Raising a lower bound a few pairs of Majorana operators at a time: one C–N σ bond and one N–N σ bond of methylhydrazine with its N2–N3 bond stretched to 2.90 Å

Methylhydrazine (CH₆N₂, SMILES CNN, with its heavy atoms numbered from the left), with its N2–N3 bond stretched from 1.42 to 2.90 Å. Bond lengths in Å: C–N2 1.45. We keep 4 electrons in 4 atom-centred combinations of RHF/cc-pVDZ orbitals, and freeze the other 22. They are 1 = p(N2→N3), 2 = p(N3→N2), 3 = sp(C→N2), 4 = sp(N2→C).

Let a_p and b_p remove an up and a down electron from orbital p, and E_pq = a_p†a_q + b_p†b_q. Then H = Σ h_pq E_pq + ½ Σ (pq|rs) (E_pq E_rs − δ_qr E_ps) is defined by these rounded integrals, with h_pq = h_qp and (pq|rs) = (qp|rs) = (rs|pq). Any others are set to zero. That can drop small repulsion integrals, apart from their mean field, which we add to h. With that and the rounding, this H is only a model of the active space. Energies are in millihartree.
h11 = −1687, h22 = −1033, h33 = −1482, h44 = −1995, h12 = −7, h13 = 18, h14 = −35, h23 = 1, h24 = 7, h34 = −494
(11|11) = 663, (11|22) = 218, (11|33) = 387, (11|44) = 674, (22|22) = 636, (22|33) = 167, (22|44) = 197, (33|33) = 772, (33|44) = 519, (44|44) = 945
(12|12) = 5, (13|13) = 3, (14|14) = 64, (34|34) = 16
(11|12) = −20, (11|13) = 6, (11|14) = 6, (22|12) = −15, (22|13) = 5, (22|14) = 8, (33|12) = −8, (33|13) = −11, (33|14) = −5, (33|23) = −7, (33|34) = 25, (44|12) = −24, (44|14) = −3, (44|23) = −3, (44|34) = 18
(13|14) = 3, (14|23) = 3, (14|24) = −3

Number the spin orbitals so that c_p = a_p and c_(p+4) = b_p. Take the Majorana operators x_j = c_j† + c_j and w_j = c_j† − c_j, the second without its usual factor of i, to keep everything real. They all anticommute, and x_j† = x_j, w_j† = −w_j, x_j² = 1 and w_j² = −1. The occupation of spin orbital j is (1 − x_j w_j)/2. Then H is the average of this sum and its image under the exchange of up and down, j ↔ j + 4:
−3325 + 112.5 x1w1 + 55 x1w2 − 20.5 x1w3 + 30.5 x1w4 − 55 w1x2 + 20.5 w1x3 − 30.5 w1x4 + 135.5 x2w2 + 5.5 x2w3 − 7 x2w4 − 5.5 w2x3 + 7 w2x4 + 32.5 x3w3 + 474 x3w4 − 474 w3x4 + 172.5 x4w4 + 106.5 x1w1x2w2 + 192 x1w1x3w3 − 1.5 x1w1x3w4 + 1.5 x1w1w3x4 + 305 x1w1x4w4 + 165.75 x1w1x5w5 − 10 x1w2x5w5 + 3 x1w3x5w5 + 3 x1w4x5w5 + 10 w1x2x5w5 − 3 w1x3x5w5 − 3 w1x4x5w5 + 109 x1w1x6w6 + 193.5 x1w1x7w7 + 337 x1w1x8w8 + 2.5 x1x2w2w3 + 4 x1x2w2w4 + 1.5 x1x2w3w4 − 4 x1w2x3w3 − 1.5 x1w2x3w4 − 10.5 x1w2x4w4 + 1.25 x1w2x5w6 − 2.5 x1w2w5x6 − 7.5 x1w2x6w6 − 4 x1w2x7w7 − 12 x1w2x8w8 − 2.5 x1x3w3w4 + 0.75 x1w3x5w7 + 1.5 x1w4x5w7 − 1.5 x1w3w5x7 − 1.5 w1x4x5w7 + 2.5 x1w3x6w6 − 5.5 x1w3x7w7 + 16 x1w4x5w8 − 1.5 x1w4w5x7 − 32 x1w4w5x8 + 4 x1w4x6w6 + 1.5 x1w4x6w7 − 1.5 x1w4x6w8 − 1.5 x1w4w6x7 + 1.5 x1w4w6x8 − 2.5 x1w4x7w7 − 1.5 x1w4x8w8 − 2.5 w1x2w2x3 − 4 w1x2w2x4 + 4 w1x2x3w3 − 1.5 w1x2w3x4 + 10.5 w1x2x4w4 + 1.25 w1x2w5x6 + 7.5 w1x2x6w6 + 4 w1x2x7w7 + 12 w1x2x8w8 + 1.5 w1w2x3x4 + 2.5 w1x3w3x4 + 0.75 w1x3w5x7 + 1.5 w1x4w5x7 − 2.5 w1x3x6w6 + 5.5 w1x3x7w7 + 16 w1x4w5x8 − 4 w1x4x6w6 − 1.5 w1x4x6w7 + 1.5 w1x4x6w8 + 1.5 w1x4w6x7 − 1.5 w1x4w6x8 + 2.5 w1x4x7w7 + 1.5 w1x4x8w8 + 83.5 x2w2x3w3 + 98.5 x2w2x4w4 + 159 x2w2x6w6 + 83.5 x2w2x7w7 + 98.5 x2w2x8w8 − 1.5 x2w3x4w4 − 3.5 x2w3x7w7 − 1.5 x2w3x8w8 + 1.5 w2x3x4w4 + 3.5 w2x3x7w7 + 1.5 w2x3x8w8 + 251.5 x3w3x4w4 + 193 x3w3x7w7 + 12.5 x3w4x7w7 − 12.5 w3x4x7w7 + 259.5 x3w3x8w8 + 4 x3w4x7w8 − 8 x3w4w7x8 + 9 x3w4x8w8 + 4 w3x4w7x8 − 9 w3x4x8w8 + 236.25 x4w4x8w8

E₀ is the lowest energy of this finite-basis H for N↑ = 2 up and N↓ = 2 down electrons. ⟨H⟩ is linear in the moments, the expectation values of products of Majorana operators. As H is real, we can take the state to be real. Then products that are minus their own adjoint have moment zero, and so do those that change N↑ by an odd number. We also average the state over the exchange, so that images have the same moment. Minimizing ⟨H⟩ over all values of the moments that meet a chosen set of necessary conditions is a semidefinite program, and gives a lower bound (the moment or sum-of-squares hierarchy, or bootstrap).

The conditions that we impose are:
- Box bounds: every moment is within ±1.
- The square O†O has ⟨O†O⟩ ≥ 0 for every real combination O of the operators in a chosen basis, so that their moment matrix ⟨A†B⟩ is positive semidefinite. The basis can hold 1 and any product of two Majorana operators. The matrix has two blocks: mixed, for those that change N↑ by one, and same-spin, for the others. A moment enters the program when it first appears in H or in a condition, so a larger basis can bring new unknowns. So we test a candidate on the known part of its matrix, leaving out the operators whose products with it are new moments.
- Sum rules: ⟨(2N↑ − 4)P⟩ = ⟨(2N↓ − 4)P⟩ = 0 for every operator P that the basis can hold, where 2N↑ = 4 − x1w1 − x2w2 − x3w3 − x4w4 and 2N↓ = 4 − x5w5 − x6w6 − x7w7 − x8w8.

This H is small enough to diagonalize, so we do that first. To make a trial state, we take the main kets of the exact lowest state, and optimize and round their amplitudes. This trial state, which we don't normalize, gives an upper bound. Its kets give the occupations of the spin orbitals, whose creators stand in that order.
ψ = 100|10010110⟩ + 100|01101001⟩ + 94|01011010⟩ + 94|10100101⟩ + 93|01011001⟩ + 93|10010101⟩ + 70|01101010⟩ + 70|10100110⟩ + 31|01010101⟩ + 26|01010110⟩ + 26|01100101⟩ + 23|10011010⟩ + 23|10101001⟩ + 21|10011001⟩ + 19|10101010⟩ + 15|01100110⟩ − 8|00110101⟩ − 8|01010011⟩ − 6|00111100⟩ − 6|00110110⟩ − 6|11000011⟩ − 6|01100011⟩
Its energy is U ≈ −4883.037. By the gap we mean U minus the lower bound, and by a gain or loss a rise or fall of the lower bound. We also use E₀ to judge our progress and decide when to stop.

We start with these operators in the basis:
Block same-spin: 1, x1w1, x1x2, x1w2, x1x3, x1w3, x1x4, x1w4, w1x2, w1w2, w1x3, w1w3, w1x4, w1w4, x2w2, x2x3, x2w3, x2x4, x2w4, w2x3, w2w3, w2x4, w2w4, x3w3, x3x4, x3w4, w3x4, w3w4, x4w4
The bound is then −5505.

At each step we look for single operators or small groups that would rule out the current minimizer, and shortlist them, mainly by cheap estimates that use ψ. We try each candidate by solving again, and keep the one that raises the bound most per operator. Those that we show or work through are picked afterwards: the winner, and a sample that favours large gains and violations. Choices are made before rounding, and ties or very near ties are broken arbitrarily. Gains, losses and computed bounds follow from the rounded gaps, so a very small gain or loss shows as zero. Moments, matrix entries, weights and other diagnostics are each rounded from unrounded values, so they can disagree in the last digits, or show as zero when small. Numbers are computed in floating point unless they are called proved. Proved bounds are rounded outwards, and the windows between them come from the printed numbers. By the minimizer we mean the optimal moments, taken near their analytic centre if they aren't unique.

The dual solution is a certificate: it writes ⟨H⟩ as the bound plus nonnegative terms, such as weighted squares. A term's slack is its value in ψ, so the slacks add up to the gap and show where the bound, or ψ, falls short. In a tight certificate, an operator's square can therefore have a large weight only if the operator nearly annihilates ψ. A certificate's split into squares isn't unique, so squares that we quote in different places can come from different splits. In tables, O combines the new operators, and perhaps some already in the basis, so that its square has a negative average at the minimizer.

Step 1. The gap is 622. We try 22 candidates, and show 8.
Terms with most slack, taking at most one from each block: 102(1 + ⟨x3w3x7w7⟩) has 86; 66(1 − ⟨x2w2x8w8⟩) has 63; 54(1 + ⟨x4w4x8w8⟩) has 45.
The off-diagonal moments that lower the minimizer's energy most, relative to ψ, are ⟨x1w4w5x8⟩ = 1 (0.03 in ψ; coefficient −32 in ⟨H⟩, counting every term with this moment), ⟨x1w2⟩ = −0.96 (−0.48 in ψ; coefficient 55 in ⟨H⟩) and ⟨w1x2⟩ = 0.96 (0.48 in ψ; coefficient −55 in ⟨H⟩).
add | O | ⟨O†O⟩ | in ψ | gain
x5w5, w5x8, x7w7 | x1w4 − w2x3 + 0.7 x5w5 − 0.7 w5x8 − 0.7 x7w7 | −7.0 | 2.5 | 342
x5w5, x7w7 | w1x4 − x2w3 − x5w5 + x7w7 − 0.7 x4w4 | −8.5 | 3.3 | 282
w5x7 | w5x7 − 0.9 x1w1 − 0.9 x2w2 − 0.5 x1w4 | −3.4 | 1.2 | 16
x6w6 | x6w6 + 0.6 x1w2 + 0.6 x1w4 − 0.6 w2x3 − 0.6 x3w4 | −3.7 | 1.8 | 256
x6w7 | x1w1 + x2w2 + x6w7 | −3.0 | 1.0 | 8
x7w7 | x7w7 − 0.8 x1w4 + 0.8 w2x3 − 0.5 x4w4 | −2.9 | 1.8 | 240
x8w8 | x8w8 − 0.6 x1w2 − 0.6 x1w4 + 0.6 w2x3 + 0.6 x3w4 | −3.7 | 1.8 | 187
x3w7, x3x8, w4x8 | x3w7 + x3x8 + w4x8 | −2.9 | 1.1 | 15
We keep x6w6. To see why x6w6 and x2w2 go together, note that x6w6|10010110⟩ = −x2w2|10010110⟩. So this ket of ψ is annihilated by x6w6 + x2w2. Its square averages to 0.25 in ψ, against 1.0 for x6w6 alone. The new certificate has x6w6 in the square of x2w2 + 0.61 x6w6 + 0.49 x3w3 + 0.29 x1w1 + …, with weight 214.

Step 2. The gap is 366. We try 23 candidates, and show 10.
Terms with most slack: 135(1 + ⟨x3w3x7w7⟩) has 113; 32(1 − ⟨x1w4w5x8⟩) has 31.
(a) The minimizer has ⟨x1w4x7w7⟩ = 1 (−0.01 in ψ; coefficient −2.5 in ⟨H⟩), ⟨w2x3x7w7⟩ = −1 (0.00 in ψ; coefficient 3.5 in ⟨H⟩) and ⟨x1w2x3w4⟩ = 0.53. For O = x7w7 − 0.9 x1w4 + 0.9 w2x3,
⟨O†O⟩ = 2.62 − 1.8⟨x1w4x7w7⟩ + 1.8⟨w2x3x7w7⟩ − 1.62⟨x1w2x3w4⟩ = 2.62 − 1.80 − 1.80 − 0.86 = −1.84, against 1.9 in ψ.
Adding x7w7 would constrain ⟨x3w3x7w7⟩, ⟨x1w2x7w7⟩, ⟨w1x2x7w7⟩, ⟨x1w3x7w7⟩ and 7 more, whose box-bound terms have slack 113 + 6 + 6 + 5 + 18 = 148. It gains 179.
(b) The minimizer has ⟨x3w4w7x8⟩ = 1 (−0.98 in ψ; coefficient −8 in ⟨H⟩), ⟨x3w4⟩ = −0.98 and ⟨w3x4⟩ = 0.98. For O = x3w7 + x3x8 + w4w7,
⟨O†O⟩ = 3 − 2⟨w3x4⟩ + 2⟨x3w4⟩ − 2⟨x3w4w7x8⟩ = 3.00 − 1.96 − 1.96 − 2.00 = −2.92, against 1.1 in ψ.
Adding x3w7, x3x8 and w4w7 would constrain ⟨x3w4w7x8⟩, whose box-bound term has slack 16. They gain 15.
Gains from other candidates: x5w5 → 42; x5w5, x5w8 and x7w7 → 281; x5w6 and x8w8 → 84; x5w8 → 61; w5x6 → 9; w5x6 and x8w8 → 84; w6x7 → 6; x7w8 → 36.
We keep x7w7.

Step 3. The gap is 186.7. We try 30 candidates, and show 7.
Terms with most slack: 32(1 − ⟨x1w4w5x8⟩) has 31; 8.0(1 − ⟨x3w4w7x8⟩) has 16.
Off the diagonal, the energy is lowered most by ⟨x1w4w5x8⟩ = 1 (0.03 in ψ; coefficient −32 in ⟨H⟩), ⟨x3w4w7x8⟩ = 1 (−0.98 in ψ; coefficient −8 in ⟨H⟩), ⟨x1w4x5w8⟩ = −1 (−0.03 in ψ; coefficient 16 in ⟨H⟩) and ⟨w1x4w5x8⟩ = −1 (−0.03 in ψ; coefficient 16 in ⟨H⟩).
The minimizer has ⟨x1w4w6x7⟩ = 1 (−0.01 in ψ; coefficient −1.5 in ⟨H⟩), ⟨x1w4x5w8⟩ = −1 (−0.03 in ψ; coefficient 16 in ⟨H⟩) and ⟨x1w2x3w4⟩ = 0.61. For O = x5w8 + 0.9 x1w4 − 0.9 w2x3,
⟨O†O⟩ = 2.62 + 1.8⟨x1w4x5w8⟩ − 1.8⟨x1w4w6x7⟩ − 1.62⟨x1w2x3w4⟩ = 2.62 − 1.80 − 1.80 − 0.99 = −1.97, against 1.8 in ψ.
Adding x5w8 would bring in 4 new moments, and constrain ⟨x1w4w5x8⟩, ⟨x1w4x5w8⟩, ⟨x1w4x5w5⟩, ⟨x1w4x6w7⟩ and 5 more, whose box-bound terms have slack 31 + 15 + 4 + 2 + 8 = 60. It gains 58.1.
Other candidates:
add | O | ⟨O†O⟩ | in ψ | gain
x5w5 | x5w5 − 0.7 w1x4 + 0.7 x2w3 − 0.5 w2x3 | −2.2 | 1.7 | 47.7
w5x8 | w5x8 + 0.7 w1x4 − 0.7 x2w3 + 0.5 x2w4 | −2.2 | 1.8 | 58.1
x6w7 | x6w7 + 0.6 x1w1 + 0.6 x1w4 − 0.6 w1x4 | −1.5 | 2.1 | 4.6
w7x8 | x3w4 − w7x8 + 1 | −2.9 | 1.1 | 32.6
x8w8 | x8w8 − 0.6 x1w4 + 0.6 w1x4 − 0.6 x2w3 + 0.6 w2x3 | −3.1 | 1.7 | 47.7
x3w7, w4w7, w4x8 | x3w7 + w4w7 + w4x8 | −2.9 | 1.1 | 15.2
We keep x5w8. The new certificate has x5w8 in the square of w1x4 + 0.9 w1w3 − 0.5 x1w4 − 0.19 x5w8 + …, with weight 85, and its cross terms with x5w8 supply all of the coefficient −32 of ⟨x1w4w5x8⟩ in ⟨H⟩.

Step 4. The gap is 128.6. We try 23 candidates, and show 10.
Terms with most slack: 8.0(1 − ⟨x3w4w7x8⟩) has 16; 16(1 + ⟨w1x4w5x8⟩) has 15; 9.0(1 − ⟨x1w1x7w8⟩) has 9.
Off the diagonal, the energy is lowered most by ⟨x3w4w7x8⟩ = 1 (−0.98 in ψ; coefficient −8 in ⟨H⟩), ⟨w1x4w5x8⟩ = −1 (−0.03 in ψ; coefficient 16 in ⟨H⟩) and ⟨x1w2x8w8⟩ = 1 (0.07 in ψ; coefficient −12 in ⟨H⟩).
The minimizer has ⟨x3w4w7x8⟩ = 1 (−0.98 in ψ; coefficient −8 in ⟨H⟩), ⟨x3w4⟩ = −0.97 and ⟨w3x4⟩ = 0.97. For O = x3w7 + x3x8 + w4w7,
⟨O†O⟩ = 3 − 2⟨w3x4⟩ + 2⟨x3w4⟩ − 2⟨x3w4w7x8⟩ = 3.00 − 1.94 − 1.94 − 2.00 = −2.88, against 1.1 in ψ.
Adding x3w7, x3x8 and w4w7 would constrain ⟨x3w4w7x8⟩, whose box-bound term has slack 16. They gain 15.0.
Other candidates:
add | O | ⟨O†O⟩ | in ψ | gain
x5w5 | x5w5 − 0.7 w1x4 + 0.7 x2w3 − 0.5 w2x3 | −2.2 | 1.7 | 44.1
x5w7 | x5w7 + 0.6 x1w1 + 0.6 x1w3 − 0.6 w1x3 | −1.5 | 2.2 | 6.7
w5x7 | w5x7 − 0.6 x1w1 − 0.6 x1w3 + 0.6 w1x3 | −1.5 | 2.2 | 6.7
x6w8 | w1x4 + 0.7 w1w3 + 0.7 x6w8 | −0.78 | 0.62 | 1.5
w6x7 | w6x7 − 0.6 x1w1 + 0.6 w1x4 + 0.6 x4w4 | −1.5 | 2.1 | 3.2
x7w8 | x3w4 + x7w8 + 1 | −2.9 | 1.1 | 32.4
w7x8 | x3w4 − w7x8 + 1 | −2.9 | 1.1 | 32.4
x8w8 | x8w8 + 0.7 w1x4 − 0.7 x2w3 + 0.5 x7w7 | −2.1 | 0.77 | 44.1
x3w7, w4w7, w4x8 | x3w7 + w4w7 + w4x8 | −2.9 | 1.1 | 15.0
We keep x5w5. Note that x5w5|10010110⟩ = −x6w6|10010110⟩. So this ket of ψ is annihilated by x5w5 + x6w6. Its square averages to 0.010 in ψ, against 1.0 for x5w5 alone. The new certificate has x5w5 in the square of x2w2 + 0.86 x6w6 + 0.74 x1w1 + 0.63 x5w5 + …, with weight 70.

Step 5. The gap is 84.5. We try 28 candidates, and show 9.
Off the diagonal, the energy is lowered most by ⟨x3w4w7x8⟩ = 1 (−0.98 in ψ; coefficient −8 in ⟨H⟩), ⟨w1x4w5x8⟩ = −1 (−0.03 in ψ; coefficient 16 in ⟨H⟩), ⟨x1w2x8w8⟩ = 0.83 (0.07 in ψ; coefficient −12 in ⟨H⟩) and ⟨w1x2x8w8⟩ = −0.82 (−0.07 in ψ; coefficient 12 in ⟨H⟩).
The minimizer has ⟨w1x4x6w8⟩ = −1 (0.00 in ψ; coefficient 1.5 in ⟨H⟩) and ⟨w3x4⟩ = 0.97. For O = w1x4 + 0.7 w1w3 + 0.7 x6w8,
⟨O†O⟩ = 1.98 − 1.4⟨w3x4⟩ + 1.4⟨w1x4x6w8⟩ = 1.98 − 1.36 − 1.40 = −0.78, against 0.62 in ψ.
Adding x6w8 would bring in 10 new moments, and constrain ⟨w1x4x6w8⟩, whose box-bound term has slack 2. It gains 1.5.
Other candidates:
add | O | ⟨O†O⟩ | in ψ | gain
w5x7 | w5x7 − 0.6 x1w3 + 0.6 w1x3 + 0.6 w1x4 | −1.5 | 2.2 | 3.6
w5x8 | w5x8 + 0.7 w1x4 − 0.7 x2w3 + 0.5 w1x3 | −2.1 | 1.8 | 25.4
w6x7 | w1x4 + 0.7 w1w3 + 0.7 w6x7 | −0.78 | 0.63 | 1.6
w6x8 | w1x4 + 0.7 w1w3 − 0.7 w6x8 | −0.78 | 0.62 | 1.5
x7w8 | x3w4 + x7w8 + 1 | −2.9 | 1.1 | 23.0
w7x8 | x3w4 − w7x8 + 1 | −2.9 | 1.1 | 23.0
x3w7, x3x8, w4w7 | x3w7 + x3x8 + w4w7 | −2.9 | 1.1 | 15.1
x3w7, w4w7, w4x8 | x3w7 + w4w7 + w4x8 | −2.9 | 1.1 | 15.1
We keep w5x8.

Step 6. The gap is 59.1. We try 27 candidates, and show 6.
Off the diagonal, the energy is lowered most by ⟨x3w4w7x8⟩ = 1 (−0.98 in ψ; coefficient −8 in ⟨H⟩), ⟨x1w2x8w8⟩ = 0.84 (0.07 in ψ; coefficient −12 in ⟨H⟩), ⟨w1x2x8w8⟩ = −0.84 (−0.07 in ψ; coefficient 12 in ⟨H⟩) and ⟨x3w4x7w8⟩ = −1 (0.98 in ψ; coefficient 4 in ⟨H⟩).
The minimizer has ⟨x1w2w5x6⟩ = 1 (−0.99 in ψ; coefficient −2.5 in ⟨H⟩), ⟨x1w2⟩ = −0.46, ⟨w1x2⟩ = 0.46, ⟨x4w4⟩ = −0.13, ⟨x1w2x4w4⟩ = −0.07 and ⟨w1x2x8w8⟩ = −0.84. For O = w5x6 − 0.8 x1w2 + 0.5 x4w4 − 0.5,
⟨O†O⟩ = 2.14 − 1.6⟨x1w2w5x6⟩ + ⟨w1x2x8w8⟩ − ⟨w1x2⟩ − 0.8⟨x1w2x4w4⟩ + 0.8⟨x1w2⟩ − 0.5⟨x4w4⟩ = 2.14 (diagonal) − 3.15 (cross terms) = −1.01, against 2.8 in ψ.
Adding w5x6 would bring in 8 new moments, and constrain ⟨x1w2w5x6⟩ and ⟨w1x2w5x6⟩, whose box-bound terms have slack 5 + 2 = 7. It gains 9.0.
Other candidates:
add | O | ⟨O†O⟩ | in ψ | gain
x7w8 | x3w4 + x7w8 + 1 | −2.9 | 1.1 | 23.0
w7x8 | x3w4 − w7x8 + 1 | −2.9 | 1.1 | 23.0
x3w7, x3x8, w4w7 | x3w7 + x3x8 + w4w7 | −2.9 | 1.1 | 15.1
x3w7, x3x8, w4x8 | x3w7 + x3x8 + w4x8 | −2.9 | 1.1 | 15.1
x3w7, w4w7, w4x8 | x3w7 + w4w7 + w4x8 | −2.9 | 1.1 | 15.1
We keep x7w8. Note that x7w8|10010101⟩ = −|10010110⟩. These kets have amplitudes 93 and 100 in ψ, so they cancel in x7w8 + 0.93. Its square averages to 0.055 in ψ, against 1.0 for x7w8 alone. The new certificate has x7w8 in the square of x7w8 − 0.98 x1w1 − 0.67 w3x4 + 1.98 + …, with weight 6.0, and its cross terms with x7w8 supply all of the coefficient −8 of ⟨x3w4w7x8⟩ in ⟨H⟩.

Step 7. The gap is 36.1. We try 26 candidates, and show 8.
Off the diagonal, the energy is lowered most by ⟨w1x2x8w8⟩ = −0.84 (−0.07 in ψ; coefficient 12 in ⟨H⟩), ⟨x1w2x8w8⟩ = 0.84 (0.07 in ψ; coefficient −12 in ⟨H⟩), ⟨w3x4w7x8⟩ = −1 (0.98 in ψ; coefficient 4 in ⟨H⟩) and ⟨x1w2w5x6⟩ = 1 (−0.99 in ψ; coefficient −2.5 in ⟨H⟩).
add | O | ⟨O†O⟩ | in ψ | gain
w5x6 | w5x6 + 0.8 w1x2 + 0.5 x4w4 − 0.5 | −1.0 | 2.8 | 8.9
x5w6 | x5w6 − 0.8 w1x2 − 0.5 x4w4 + 0.5 | −1.0 | 2.8 | 8.9
x5w7, w5x7 | x1w3 − w1x3 + x5w7 − w5x7 | −3.9 | 4.4 | 3.1
w5x7 | w5x7 − 0.7 x1w3 + 0.7 w1x3 | −0.80 | 2.1 | 2.3
w7x8 | w3x4 + w7x8 − 1 | −2.9 | 1.1 | 7.6
w3w7, w3x8, x4w7 | w3w7 + w3x8 + x4w7 | −2.9 | 1.1 | 7.5
w3w7, w3x8, x4x8 | w3w7 + w3x8 + x4x8 | −2.9 | 1.1 | 7.5
w3x8, x4w7, x4x8 | w3x8 + x4w7 + x4x8 | −2.9 | 1.1 | 7.5
We keep w5x6. The new certificate has w5x6 in the square of x3w3 + 0.56 x2w2 + 0.52 x3x4 − 0.28 w5x6 + 0.19 x1w2 + …, with weight 24, and its cross terms with w5x6 supply all of the coefficient −2.5 of ⟨x1w2w5x6⟩ in ⟨H⟩.

Step 8. The gap is 27.19. We try 26 candidates, and show 6.
Terms with most slack: 4.0(1 + ⟨w3x4w7x8⟩) has 8; the square of x3w3 + 0.96 x2w2 + 0.85 x6w6 + 0.48 x3x4 + … with weight 8.1 has 6; 1.3(1 + ⟨x1w2x5w6⟩) has 2.5.
(a) The minimizer has ⟨w3x4w7x8⟩ = −1 (0.98 in ψ; coefficient 4 in ⟨H⟩) and ⟨w3x4⟩ = 0.97. For O = w3x8 + x4w7 + x4x8,
⟨O†O⟩ = 3 + 2⟨w3x4w7x8⟩ − 4⟨w3x4⟩ = 3.00 − 2.00 − 3.88 = −2.88, against 1.1 in ψ.
Adding w3x8, x4w7 and x4x8 would constrain ⟨w3x4w7x8⟩, whose box-bound term has slack 7.9. They gain 7.45.
(b) For O = w3x4 + w7x8 − 1,
⟨O†O⟩ = 3 + 2⟨w3x4w7x8⟩ − 4⟨w3x4⟩ = 3.00 − 2.00 − 3.88 = −2.88, against 1.1 in ψ.
Adding w7x8 would bring in 7 new moments, and constrain ⟨w3x4w7x8⟩, whose box-bound term has slack 7.9. It gains 7.53.
Gains from other candidates: x5w6 → 0.63; x5w7 → 2.21; x5w7, w5x7 and w5w8 → 3.10; w5x7 → 2.16.
We keep w7x8.

Step 9. The gap is 19.66. We try 23 candidates, and show 7.
Terms with most slack: the square of x3w3 + 0.94 x2w2 + 0.83 x6w6 + 0.48 x3x4 + … with weight 8.6 has 6; 1.3(1 + ⟨x1w2x5w6⟩) has 2.5; 1.5(1 − ⟨x1w3w5x7⟩) has 1.6.
(a) The minimizer has ⟨x1w3x5w7⟩ = −1 (0.03 in ψ; coefficient 0.75 in ⟨H⟩), ⟨x1w3w5x7⟩ = 1 (−0.03 in ψ; coefficient −1.5 in ⟨H⟩) and ⟨x1w1x3w3⟩ = −0.01. For O = x5w7 + 0.7 x1w3 − 0.7 w1x3,
⟨O†O⟩ = 1.98 + 1.4⟨x1w3x5w7⟩ − 1.4⟨x1w3w5x7⟩ − 0.98⟨x1w1x3w3⟩ = 1.98 − 1.40 − 1.40 + 0.01 = −0.81, against 2.1 in ψ.
Adding x5w7 would bring in 5 new moments. It gains 2.23.
(b) The minimizer has ⟨x3w4⟩ = −0.96. For O = w3x7 + 0.7 x1w5 + 0.7 w3w8,
⟨O†O⟩ = 1.98 − 1.4⟨x1w3w5x7⟩ + 1.4⟨x3w4⟩ = 1.98 − 1.40 − 1.34 = −0.76, against 0.67 in ψ.
Adding x1w5, w3x7 and w3w8 gains 1.10.
Gains from other candidates: x5w6 → 0.62; x5w7 and w5x7 → 3.09; x5w7, w5x7 and w5w8 → 3.10; w5x7 → 2.21; x1w5, w3x7 and x4x7 → 1.10.
We keep x5w7.

If a square averages to −v at the minimizer, forcing it up to zero should raise the bound by about kv²/2, where k is its stiffness. A new operator often gains more than that, since it allows other squares too. One extra solve gives the stiffness of every square: 1/k = gᵀ(∇²Φ)⁻¹g, where g is the gradient of that average with respect to the independent moments, and Φ = −μ Σ log det is the interior-point solver's barrier, summed over the blocks and scalar inequalities, at the central path's point with μ = gap/200. These estimates can be a poor guide, so we leave them out at steps where box bounds account for much of the gap, and out of a step's table, or its set of worked examples, if that has an estimate far above the gap.

Step 10. The gap is 17.43. We try 25 candidates, and show 9.
Off the diagonal, the energy is lowered most by ⟨x1w2w5x6⟩ = 0.58 (−0.99 in ψ; coefficient −2.5 in ⟨H⟩), ⟨x1w4w5x8⟩ = 0.11 (0.03 in ψ; coefficient −32 in ⟨H⟩) and ⟨x1w2x5w6⟩ = −1 (0.99 in ψ; coefficient 1.25 in ⟨H⟩).
add | lowest eigenvector of the enlarged matrix | eigenvalue −v | eigenvector's square in ψ | k | kv²/2 | gain
x5w6 | 0.7 x1w2 + 0.7 x5w6 − 0.1 x3w4 + 0.1 + … | −0.39 | 1.2 | 19 | 1.4 | 0.66
x5x7, w5w7 | 0.5 x5w8 + 0.5 x5x7 − 0.5 w5x8 − 0.4 w5w7 + … | −0.040 | 0.071 | 270 | 0.22 | 0.34
x5x8 | 0.7 x5w7 + 0.6 x5x8 − 0.2 w1x3 + 0.1 x2w4 + … | −0.042 | 0.13 | 81 | 0.07 | 0.12
w5x7 | 0.7 w1x3 + 0.5 w5x7 + 0.5 w1w4 − 0.1 x1w3 + … | −0.43 | 0.36 | 14 | 1.3 | 0.86
x6w7 | 0.5 w1x4 − 0.4 x1w4 + 0.4 w1w3 − 0.2 x6w7 + … | −0.029 | 0.088 | 270 | 0.11 | 0.22
x7x8 | 0.6 x1w2 + 0.5 x7w7 + 0.5 x7x8 + 0.3 w1x2 + … | −0.016 | 0.19 | 790 | 0.10 | 0.15
w7w8 | 0.6 x1w2 + 0.5 x7w7 − 0.5 w7w8 + 0.3 w1x2 + … | −0.017 | 0.19 | 780 | 0.11 | 0.14
x1x5, x1w6, w2w6 | 0.6 x1x5 + 0.6 w2w6 + 0.4 x1w6 | −0.32 | 1.3 | 27 | 1.4 | 0.51
w1w5, x3x7, x3w8 | 0.7 x3x7 + 0.5 w1w5 + 0.5 x3w8 | −0.39 | 0.35 | 14 | 1.1 | 0.55
We keep w5x7.

Step 11. The gap is 16.57. We try 23 candidates, and show 6.
Gains from some candidates: x5w6 → 0.65; x5x7 → 0.02; w5w8 → 0.01; x6w7 → 0.21; x1x5, w2x5 and w2w6 → 0.52; x1w6, w2x5 and w2w6 → 0.52.
A larger group can help where its members can't. So when progress is slow, we may also add many of a block's operators at once, and repeatedly drop those that the certificate needs least. Of the groups along the way that are small enough for one step (never over 14) and keep over 15% of the gain that the pruning starts with, we take the one that gains most per operator. Blocks that lack fewer than four operators are left out. A dash means that the operators added gain too little to be worth pruning, or that pruning left no such group. In block mixed the pruning starts from only 40 of the missing operators.
block | missing operators | gain from all | group left by pruning | its gain | per operator
same-spin | 18 | 1.10 | – | – | –
mixed | 64 | 12.99 | x1x5, x1w5, x1x6, w1x5, w1w5, w1x6, x2x6, w2x5, w2x6, w2w6 | 8.81 | 0.88
We keep x1x5, x1w5, x1x6, w1x5, w1w5, w1x6, x2x6, w2x5, w2x6 and w2w6.

Step 12. The gap is 7.76. We try 48 candidates, and show 7.
Terms with most slack: the square of w1x4 − x1w4 − 0.89 x1x3 + 0.88 w1w3 + … with weight 35 has 4.1.
Off the diagonal, the energy is lowered most by ⟨x1w4x5w8⟩ = −0.19 (−0.03 in ψ; coefficient 16 in ⟨H⟩), ⟨w1x4w5x8⟩ = −0.19 (−0.03 in ψ; coefficient 16 in ⟨H⟩) and ⟨x3w4w7x8⟩ = −0.88 (−0.98 in ψ; coefficient −8 in ⟨H⟩).
add | eigenvector | −v | in ψ | k | kv²/2 | gain
x6w7 | 0.6 w1x4 + 0.6 w1w3 − 0.2 x6w7 + 0.2 w5x8 + … | −0.047 | 0.066 | 24 | 0.03 | 0.21
x1w6 | 0.6 w1x6 − 0.5 x1w6 − 0.4 w2x5 − 0.4 w2w6 + … | −0.010 | 0.0054 | 140 | 0.01 | 0.06
x2x5, x2w6, w3w8 | 0.5 w2x6 + 0.5 x2w6 + 0.4 x1w5 + 0.4 w1x5 + … | −0.017 | 0.0056 | 170 | 0.02 | 0.07
x2x5, w3x7, w3w8 | 0.5 w3w8 + 0.5 x1x6 + 0.5 w3x7 − 0.4 x2x5 + … | −0.060 | 0.024 | 6.9 | 0.01 | 0.03
x2w6 | 0.5 w2x6 + 0.5 x2w6 + 0.4 x1x6 + 0.4 x1w5 + … | −0.010 | 0.0027 | 450 | 0.02 | 0.06
x3w8 | 0.6 w2x5 + 0.5 w2w6 + 0.4 x2x6 + 0.1 x3w8 + … | −0.0057 | 0.014 | 230 | <0.01 | 0.00
x3w8, w4w8 | 0.5 w2x5 + 0.5 x3w8 + 0.5 w4w8 − 0.4 w1x6 + … | −0.10 | 0.022 | 7.6 | 0.04 | 0.00
We keep x6w7.

Step 13. The gap is 7.55. We try 48 candidates, and show 10.
add | eigenvector | −v | in ψ | k | kv²/2 | gain
x5w6 | 0.5 x5w6 − 0.4 x4w4 + 0.4 w5x6 + 0.3 x3x4 + … | −0.027 | 0.0036 | 490 | 0.18 | 0.19
x5x8, w5w7, w5w8 | 0.5 x5w7 + 0.5 x5x8 + 0.4 w5w7 + 0.3 w5x8 + … | −0.028 | 0.071 | 65 | 0.03 | 0.06
w6x7 | 0.5 x1w4 + 0.5 x1x3 − 0.3 x2x4 − 0.2 w6x7 + … | −0.038 | 0.061 | 65 | 0.05 | 0.16
x7x8 | 0.5 x1w2 + 0.5 x7w7 + 0.5 x7x8 + 0.4 w1x2 + … | −0.019 | 0.0024 | 1000 | 0.18 | 0.18
w7w8 | 0.5 x1w2 + 0.5 x7w7 − 0.5 w7w8 + 0.4 w1x2 + … | −0.019 | 0.0023 | 1000 | 0.18 | 0.17
x2w6 | 0.5 w2x6 + 0.5 x2w6 + 0.4 x1x6 + 0.4 x1w5 + … | −0.010 | 0.0026 | 460 | 0.02 | 0.05
x2w6, w3w7, w3x8 | 0.5 x1w5 + 0.5 w3x8 + 0.5 x2w6 + 0.5 w3w7 + … | −0.079 | 0.023 | 10 | 0.03 | 0.05
w2w5, x4w7, x4x8 | 0.5 x4w7 + 0.5 w2x6 + 0.5 x4x8 + 0.4 w1x5 + … | −0.077 | 0.022 | 10 | 0.03 | 0.04
x3w8, w4x7, w4w8 | 0.8 w4w8 + 0.4 x3w8 + 0.4 w4x7 + 0.1 x1x5 + … | −0.017 | 0.042 | 130 | 0.02 | 0.00
x3w8, w4w8 | 0.5 w2x5 + 0.5 w4w8 + 0.5 x3w8 − 0.4 w1x6 + … | −0.072 | 0.020 | 9.1 | 0.02 | 0.00
We keep x5w6.

Step 14. The gap is 7.36. We try 48 candidates, and show 9.
add | eigenvector | −v | in ψ | k | kv²/2 | gain
x5x7 | 0.7 x5w8 + 0.6 x5x7 + 0.2 x1w4 − 0.2 w2x3 + … | −0.022 | 0.045 | 44 | 0.01 | 0.00
x5x8 | 0.6 x5w7 + 0.6 x5x8 − 0.2 x2w2 + 0.2 x4w4 + … | −0.0039 | 0.043 | 140 | <0.01 | 0.00
w5w8 | 0.4 x1w2 + 0.4 w1x2 − 0.4 w5x7 − 0.4 w5w8 + … | −0.0022 | 0.021 | 490 | <0.01 | 0.00
w6x7 | 0.6 x1w4 + 0.5 x1x3 − 0.3 x2x4 − 0.2 w6x7 + … | −0.033 | 0.053 | 75 | 0.04 | 0.13
x1w6, x2w5, x4x8 | 0.5 w1x6 + 0.5 x2w5 + 0.5 w1w5 − 0.4 x1w6 + … | −0.013 | 0.0076 | 400 | 0.03 | 0.05
x2w6 | 0.5 w2x6 + 0.4 x2w6 + 0.4 x1x6 + 0.4 x1w5 + … | −0.0094 | 0.0024 | 540 | 0.02 | 0.04
x3w7, w4w7 | 0.5 w4w7 + 0.5 x3w7 + 0.4 x2x6 − 0.4 w2x6 + … | −0.075 | 0.017 | 11 | 0.03 | 0.01
w3w7, x4w7 | 0.5 x4w7 + 0.5 w3w7 + 0.4 x1x5 + 0.3 w2x6 + … | −0.079 | 0.021 | 11 | 0.03 | 0.00
w3w8, x4w8 | 0.5 x4w8 + 0.5 w3w8 + 0.4 w2x5 + 0.4 x1x5 + … | −0.054 | 0.019 | 11 | 0.02 | 0.00
We keep w6x7.

At step 12 we also tried adding many operators at once and pruning them, but got no better small group. With 23 operators added, the bound is −4890.27 and the gap is 7.23. We stop here to keep the program small.

Gains from completing one block: same-spin → 0.11; mixed → 3.74.
Putting every allowed operator into the basis would leave a gap of 2.377.

The sum-of-squares certificate for the conditions that we chose, rounded to rational numbers and verified in exact arithmetic, proves E₀ ≥ −4890.27. These are some of its main squares:
weight | operator | slack
382 | x3w3 − 0.49 w3w4 + 0.49 x3x4 + 0.43 x2w2 + … | 1.0
167 | x2w2 + 0.63 x1w1 + 0.47 x6w6 + 0.15 x5w5 + … | 0.5
44 | w2w6 + x2x6 + 0.26 w2x5 + 0.26 w1x6 + … | 0.2
36 | w1x4 − x1w4 − 0.92 x1x3 + 0.92 w1w3 + … | 3.7
31 | x1w1 − 0.74 x6w6 − 0.26 w1w2 + 0.22 x1x2 + … | 0.3
20 | w3x4 − 0.91 x3x4 − 0.89 w3w4 + 0.79 x3w4 + … | 0.3
Note that x3w3|01011001⟩ = w3w4|01101001⟩. These kets have amplitudes 93 and 100 in ψ, so they cancel in x3w3 − 0.93 w3w4. Its square averages to 0.055 in ψ, against 1.0 for x3w3 alone.

With the trial state, we have proved −4890.27 ≤ E₀ ≤ −4883.03, a window of 7.24. Our earlier diagonalization gave E₀ ≈ −4883.18, so the lower bound is off by 7.09 and the upper by 0.15.